Bazley's bounds for Hooke's atom

Two electrons in ℝ³ have H = ½(p₁² + p₂² + r₁² + r₂²) + V in oscillator units, with V = 2/r at distance r. In atomic units that is ω = 1/4. E is the lowest level with relative angular momentum 1 (a triplet) and an unexcited centre of mass.

Bounds are rounded outwards (lower ones down, upper ones up); a tiny safety margin can shift even round values. Gaps and other percentages come from the printed numbers.

Write the state as f(r) times the free r exp(−r²/4). On f, H = 4 + K + V, and means ⟨…⟩ have the weight r⁴ exp(−r²/2). Here Krᵏ = k rᵏ − k(k + 3) rᵏ⁻², so Kr² = −10 + 2r² and Kr⁴ = −28r² + 4r⁴. ⟨Krᵏ⟩ = 0 and ⟨r⟩ = μ = (8/3)√(2/π) ≈ 2.127692 give ⟨r⁻¹⟩ = (1/4)μ, ⟨r²⟩ = 5, ⟨r³⟩ = 6μ, ⟨r⁴⟩ = 35, ⟨r⁵⟩ = 48μ, ⟨r⁶⟩ = 315, ⟨r⁷⟩ = 480μ, ⟨r⁸⟩ = 3465 and ⟨r⁹⟩ = 5760μ.

K has eigenfunctions f₀ = 1, f₁ = 1 − (1/5)r² and f₂ = 1 − (2/5)r² + (1/35)r⁴, at 0, 2 and 4, and ⟨f₁²⟩ = ⟨1 − (2/5)r² + (1/25)r⁴⟩ = 1 − 2 + 7/5 = 2/5 and ⟨f₂²⟩ = ⟨1 − (4/5)r² + (38/175)r⁴ − (4/175)r⁶ + (1/1225)r⁸⟩ = 1 − 4 + 38/5 − 36/5 + 99/35 = 8/35. If P projects on the first n, Schwarz's inequality gives Bazley's V ≥ P(PV⁻¹P)⁻¹P. K plus this smaller operator is an n × n matrix with all other levels untouched, so its levels are lower bounds. V⁻¹ = r/2 needs
⟨f₀|r|f₀⟩ = ⟨r⟩ = μ
⟨f₀|r|f₁⟩ = ⟨r − (1/5)r³⟩ = μ − (6/5)μ = −(1/5)μ
⟨f₁|r|f₁⟩ = ⟨r − (2/5)r³ + (1/25)r⁵⟩ = μ − (12/5)μ + (48/25)μ = (13/25)μ
⟨f₀|r|f₂⟩ = ⟨r − (2/5)r³ + (1/35)r⁵⟩ = μ − (12/5)μ + (48/35)μ = −(1/35)μ
⟨f₁|r|f₂⟩ = ⟨r − (3/5)r³ + (19/175)r⁵ − (1/175)r⁷⟩ = μ − (18/5)μ + (912/175)μ − (96/35)μ = −(23/175)μ
⟨f₂|r|f₂⟩ = ⟨r − (4/5)r³ + (38/175)r⁵ − (4/175)r⁷ + (1/1225)r⁹⟩ = μ − (24/5)μ + (1824/175)μ − (384/35)μ + (1152/245)μ = (433/1225)μ.
Normalized, V⁻¹ ≈ [[1.064, −0.3364, −0.06358], [−0.3364, 1.383, −0.4624], [−0.06358, −0.4624, 1.645]], which is inverted before rounding.
n = 1 gives the level 2/(μ) ≈ 0.940 < 2, so E − 4 ≥ 0.939.
For n = 2, inverting and adding K gives [[1.0183, 0.2477], [0.2477, 2.7833]], with lowest eigenvalue 1.9008 − √(0.8825² + 0.2477²) ≈ 0.984 < 4, so E − 4 ≥ 0.984.
For n = 3, inverting and adding K gives [[1.0403, 0.2942, 0.1229], [0.2942, 2.8812, 0.2591], [0.1229, 0.2591, 4.6854]], with lowest eigenvalue 0.993 < 6, so E − 4 ≥ 0.992.

From above, ⟨1/r − (1/5)r⟩ = (1/4)μ − (1/5)μ = (1/20)μ and ⟨1/r − (2/5)r + (1/25)r³⟩ = (1/4)μ − (2/5)μ + (6/25)μ = (9/100)μ give the Ritz matrix [[1.064, 0.336], [0.336, 2.957]], with lowest eigenvalue 2.0105 − √(0.9465² + 0.336²) ≈ 1.006. Here are the bounds on E − 4, with gaps relative to V's shift of this level, about 1.00.
n | lower | upper | gap
1 | 0.939 | 1.064 | 13%
2 | 0.984 | 1.006 | 2.2%
4 | 0.9957 | 1.0009 | 0.52%
8 | 0.9988 | 1.0002 | 0.14%
16 | 0.99972 | 1.00003 | 0.031%
32 | 0.999930 | 1.000005 | 0.0075%
The last step divides the gap by 0.031/0.0075 ≈ 4.1 ≈ 2^2.0, and 93% of the rest is the lower bound's, measured from the middle of the final enclosure. Even functions miss the cusp f′(0)/f(0) = 1/2. Inner projections and Rayleigh–Ritz on 3 powers of r, odd ones included (8 ms), give 0.99999999999 ≤ E − 4 ≤ 1.00000000001. Altogether 4.99999999999 ≤ E ≤ 5.00000000001.